Width of the first band of the optical superlattice −4 cos 2x − 4 cos 4x − 4 cos 8x

An atom on the infinite line has H = −d²/dx² + V with V = −4 cos 2x − 4 cos 4x − 4 cos 8x, of period π, in recoil units. Bound the width of band 1, counting the lowest as 1.

Bounds are rounded outwards (lower ones down, upper ones up). Percentages, and bounds on the width for this V, come from the printed numbers.

V is even, so by Floquet theory gap n lies between the levels aₙ and bₙ that grow out of cos nx and sin nx. Band 1 runs from a₀ to min(a₁, b₁), and bounding all three as below shows that these are a₀ and a₁. Adding the amplitudes gives V ≥ v = −12.

a₀ is the lowest level among 1, cos 2x, cos 4x, …, where
V × 1 = −4 cos 2x − 4 cos 4x − 4 cos 8x
V cos 2x = −2 − 2 cos 2x − 2 cos 4x − 4 cos 6x − 2 cos 10x
V cos 4x = −2 − 2 cos 2x − 2 cos 4x − 2 cos 6x − 2 cos 8x − 2 cos 12x
V cos 6x = −4 cos 2x − 2 cos 4x − 2 cos 8x − 2 cos 10x − 2 cos 14x
V cos 8x = −2 − 2 cos 4x − 2 cos 6x − 2 cos 10x − 2 cos 12x − 2 cos 16x
Twice the mean of f(H − E)g, for f and g up to cos 8x, is the matrix

  [−2E, −4, −4, 0, −4]
  [−4, 2 − E, −2, −4, 0]
  [−4, −2, 14 − E, −2, −2]
  [0, −4, −2, 36 − E, −2]
  [−4, 0, −2, −2, 64 − E]

At E = −3.023 its pivots in Gaussian elimination (exact in sign) are 6.05, 2.38, 5.29, 14.1 and −0.0582. As one is negative, min–max gives a₀ < −3.023. On the omitted waves H − E ≥ q² + v − E, where q ≥ 10 is the wave number. So the Schur complement is at least the matrix minus Σ uuᵀ/(q² + v − E), with u each wave's column of couplings. For the lower bound take E = −3.047:

omitted | u | denominator
cos 10x | (0, −2, 0, −2, −2) | 100 − 12 + 3.047 = 91.047
cos 12x | (0, 0, −2, 0, −2) | 144 − 12 + 3.047 = 135.047
cos 14x | (0, 0, 0, −2, 0) | 196 − 12 + 3.047 = 187.047
cos 16x | (0, 0, 0, 0, −2) | 256 − 12 + 3.047 = 247.047

The entries that change are
(2, 2): 5.047 − 4/91.047 ≈ 5.00307
(2, 4): −4 − 4/91.047 ≈ −4.04393
(2, 5): 0 − 4/91.047 ≈ −0.04393
(3, 3): 17.047 − 4/135.047 ≈ 17.01738
(3, 5): −2 − 4/135.047 ≈ −2.02962
(4, 4): 39.047 − 4/91.047 − 4/187.047 ≈ 38.98168
(4, 5): −2 − 4/91.047 ≈ −2.04393
(5, 5): 67.047 − 4/91.047 − 4/135.047 − 4/247.047 ≈ 66.95726

The pivots become 6.09, 2.38, 5.39, 14.0 and 0.253. As none is negative, a₀ ≥ −3.047.

a₁ is the lowest level among cos x, cos 3x, cos 5x, …, where
V cos x = −2 cos x − 4 cos 3x − 2 cos 5x − 2 cos 7x − 2 cos 9x
V cos 3x = −4 cos x − 4 cos 5x − 2 cos 7x − 2 cos 11x
V cos 5x = −2 cos x − 4 cos 3x − 2 cos 7x − 2 cos 9x − 2 cos 13x
V cos 7x = −2 cos x − 2 cos 3x − 2 cos 5x − 2 cos 9x − 2 cos 11x − 2 cos 15x
V cos 9x = −2 cos x − 2 cos 5x − 2 cos 7x − 2 cos 11x − 2 cos 13x − 2 cos 17x
Up to cos 9x the matrix is

  [−1 − E, −4, −2, −2, −2]
  [−4, 9 − E, −4, −2, 0]
  [−2, −4, 25 − E, −2, −2]
  [−2, −2, −2, 49 − E, −2]
  [−2, 0, −2, −2, 81 − E]

At E = −2.993 its pivots are 1.99, 3.96, 9.79, 14.2 and −1.06. As one is negative, a₁ < −2.993. For the lower bound take E = −3.002:

omitted | u | denominator
cos 11x | (0, −2, 0, −2, −2) | 121 − 12 + 3.002 = 112.002
cos 13x | (0, 0, −2, 0, −2) | 169 − 12 + 3.002 = 160.002
cos 15x | (0, 0, 0, −2, 0) | 225 − 12 + 3.002 = 216.002
cos 17x | (0, 0, 0, 0, −2) | 289 − 12 + 3.002 = 280.002

The entries that change are
(2, 2): 12.002 − 4/112.002 ≈ 11.96629
(2, 4): −2 − 4/112.002 ≈ −2.03571
(2, 5): 0 − 4/112.002 ≈ −0.03571
(3, 3): 28.002 − 4/160.002 ≈ 27.97700
(3, 5): −2 − 4/160.002 ≈ −2.02500
(4, 4): 52.002 − 4/112.002 − 4/216.002 ≈ 51.94777
(4, 5): −2 − 4/112.002 ≈ −2.03571
(5, 5): 84.002 − 4/112.002 − 4/160.002 − 4/280.002 ≈ 83.92700

The pivots become 2.00, 3.97, 9.89, 14.5 and 1.03. As none is negative, a₁ ≥ −3.002.

So 0.021 ≤ a₁ − a₀ ≤ 0.054. With other numbers of waves in each sector:

waves | a₀ | a₁ | uncertainty/width | time
1 | [−9.0, 0.1] | [−6.3, −0.9] | 3.3×10⁴% | 3 ms
2 | [−3.9, −1.9] | [−3.29, −2.40] | 6641% | 2 ms
3 | [−3.14, −2.71] | [−3.05, −2.78] | 1609% | 2 ms
4 | [−3.07, −2.90] | [−3.010, −2.936] | 561% | 2 ms
5 | [−3.047, −3.023] | [−3.0013, −2.9937] | 73% | 2 ms
6 | [−3.0444, −3.0420] | [−3.00067, −2.99996] | 7.1% | 2 ms
7 | [−3.04416, −3.04393] | [−3.000629, −3.000540] | 0.73% | 2 ms
8 | [−3.044144, −3.044105] | [−3.000626, −3.000612] | 0.12% | 3 ms
9 | [−3.0441423, −3.0441392] | [−3.00062493, −3.00062416] | 0.0089% | 2 ms
10 | [−3.04414217, −3.04414198] | [−3.00062490, −3.00062485] | 0.00055% | 3 ms

The width therefore lies in [0.04351708, 0.04351732], about 4.4% of the free value 1 − 0.

A band's Wannier function is centred on x = 0 if its two edges have the same parity, and on π/2 otherwise (Kohn, Zak). Certified with up to 24 waves, and rounded outwards:

band | bottom | top | centre
1 | a₀ ≥ −3.045 | a₁ ≤ −3.000 | 0
2 | b₁ ≥ 2.691 | a₂ ≤ 3.611 | π/2
3 | b₂ ≥ 5.626 | b₃ ≤ 8.862 | 0

Changing one amplitude:

amplitude of cos 8x | width of band 1
4 | [0.0573, 0.0574]
0 | [0.0515, 0.0516]
−2 | [0.0477, 0.0478]
−4 | [0.0435, 0.0436]
−8 | [0.0345, 0.0346]
−12 | [0.0258, 0.0259]